A one-dimensional cluster A₃B₂ with contact forces

The real line holds three bosons A of mass 1 and two bosons B of mass 3. H = Σpᵢ²/2mᵢ + Σgᵢⱼδ(xᵢ − xⱼ) over ten pairs (ħ = 1), where g(AA) = 1, g(AB) = −2 and g(BB) = −2. Is A₃B₂ stable, and where is the bottom E of its spectrum?

Decimal bounds, including those on the margin of stability, are rounded outwards (lower ones down, upper ones up). Percentages come from the printed bounds.

A pair of reduced mass μ has the cusp exp(−κ|x|), with κ = −μg: κ(AA) = −1 × 1/2 = −1/2, κ(AB) = 2 × 3/4 = 3/2 and κ(BB) = 2 × 3/2 = 3. So AB is bound at −½ × 3/2 × 2 = −3/2 and B₂ is bound at −½ × 3 × 2 = −3.

Hall–Post: the internal kinetic energy is the sum of the pairs' relative ones with weights (mᵢ + mⱼ)/9, and each weight divides that pair's energy. Dropping the AA repulsion leaves E ≥ −6 × (3/2)/(4/9) − 3/(2/3) = −99/4 = −24.7500.

Barta: E is at least the least Hψ/ψ of any positive ψ. The product ψ of the ten cusps cancels every δ, and decays in each gap at the rate a = Σκ of the pairs spanning it. With vᵢ = −∂ᵢ ln ψ/mᵢ, the six orderings up to reflection have
ordering | a | v | Hψ/ψ = −Σ½mv² | probability
AAABB | 2, 5, 9, 15/2 | −2, −3, −4, 1/2, 5/2 | −2 − 9/2 − 8 − 3/8 − 75/8 = −97/4 | 0.0928
AABAB | 2, 5, 13/2, 15/2 | −2, −3, −1/2, −1, 5/2 | −2 − 9/2 − 3/8 − 1/2 − 75/8 = −67/4 | 0.1284
AABBA | 2, 5, 13/2, 2 | −2, −3, −1/2, 3/2, 2 | −2 − 9/2 − 3/8 − 27/8 − 2 = −49/4 | 0.4816
ABAAB | 2, 13/2, 13/2, 15/2 | −2, −3/2, 0, −1, 5/2 | −2 − 27/8 − 1/2 − 75/8 = −61/4 | 0.0988
ABABA | 2, 13/2, 13/2, 2 | −2, −3/2, 0, 3/2, 2 | −2 − 27/8 − 27/8 − 2 = −43/4 | 0.1852
BAAAB | 15/2, 13/2, 13/2, 15/2 | −5/2, 1, 0, −1, 5/2 | −75/8 − 1/2 − 1/2 − 75/8 = −79/4 | 0.0132
The least value, in AAABB, proves E ≥ −97/4 = −24.2500. The probabilities go as 1/Πa, halved for ABABA and BAAAB with no separate mirror image, and averaging with their unrounded values gives E ≤ −102457/7288 ≤ −14.0583.

The v need not be a gradient. Squaring ∂ᵢ + mᵢvᵢ proves E ≥ −max Σ½mv² whenever the separation speeds of two neighbours, before and after their exchange, add up to at least −2g: −2 for AA, 4 for AB and 4 for BB. The optimum rounds to this, with v reversed and negated in mirror images.
ordering | v | Σ½mv²
AAABB | −1.18, −2.18, −3.18, 0.09, 2.09 | 14.6929
AABAB | −1.77, −2.77, −0.8, −0.07, 2.35 | 14.6491
AABBA | −2.08, −3.08, −0.63, 1.37, 2.95 | 14.66835
ABAAB | −2.4, −1.53, 0.5, −0.5, 2.32 | 14.71495
ABABA | −2.73, −1.55, 0, 1.55, 2.73 | 14.6604
BAAAB | −2.13, 1, 0, −1, 2.13 | 14.6107
In AABBA, for instance, AA has 2 × (−1) = −2, AB has 2.45 + 1.55 = 4 with ABABA, BB has 2 × 2 = 4 and BA has 1.58 + 2.42 = 4 with AABAB. Hence E ≥ −14.71495.

For an upper bound, let the rate in a gap depend freely on the two groups that it separates: a = 2.3 for A–A₂B₂, 7.1 for B–A₃B, 5.1 for A₂–AB₂, 6.8 for AB–A₂B and 8.1 for B₂–A₃.
ordering | probability | v | Σ½mv² | contacts Σga
AAABB | 0.1207 | −2.3, −2.8, −3, 1/3, 71/30 | 19.63 | 2.3 + 5.1 − 16.2 − 14.2 = −23
AABAB | 0.1438 | −2.3, −2.8, −17/30, −0.3, 71/30 | 15.49 | 2.3 − 10.2 − 13.6 − 14.2 = −35.7
AABBA | 0.4438 | −2.3, −2.8, −17/30, 1.5, 2.3 | 13.07 | 2.3 − 10.2 − 13.6 − 4.6 = −26.1
ABAAB | 0.1078 | −2.3, −1.5, 0, −0.3, 71/30 | 14.47 | −4.6 − 13.6 + 6.8 − 14.2 = −25.6
ABABA | 0.1664 | −2.3, −1.5, 0, 1.5, 2.3 | 12.04 | −4.6 − 13.6 − 13.6 − 4.6 = −36.4
BAAAB | 0.0175 | −71/30, 0.3, 0, −0.3, 71/30 | 16.89 | −14.2 + 6.8 + 6.8 − 14.2 = −14.8
The unrounded entries give E ≤ −14.3139, and sums of 3, 8 and 24 such functions, with identical particles told apart and then symmetrized, give −14.3976, −14.4259 and −14.4501 (4.2 s).

Against E ≤ −14.4501, relative gaps are 71% for Hall–Post, 68% for Barta and 1.5% for the unrounded v, whose bound is −14.6723 (10 ms). Dropping the AA repulsion lowers that to −18.213. Uncertified, the optimum's multipliers (and the trial state) give probability 0.394 (0.420) to AABBA, 0.165 (0.157) to AABAB and 0.138 (0.157) to ABABA, the trial state's three likeliest orderings, while ⟨δ⟩ is 0.94 (1.04) for AA, 2.03 (2.02) for AB and 3.88 (3.87) for BB.

The same bound on the fragments gives thresholds of at least −11.7532 for A + A₂B₂, at least −7.8910 for A₂ + AB₂, at least −3.9765 for AB + A₂B, at least −3.1230 for B + A₃B and −3 for B₂ + A₃. So A₃B₂ is stable, by at least 2.6969, or about 19% of |E|.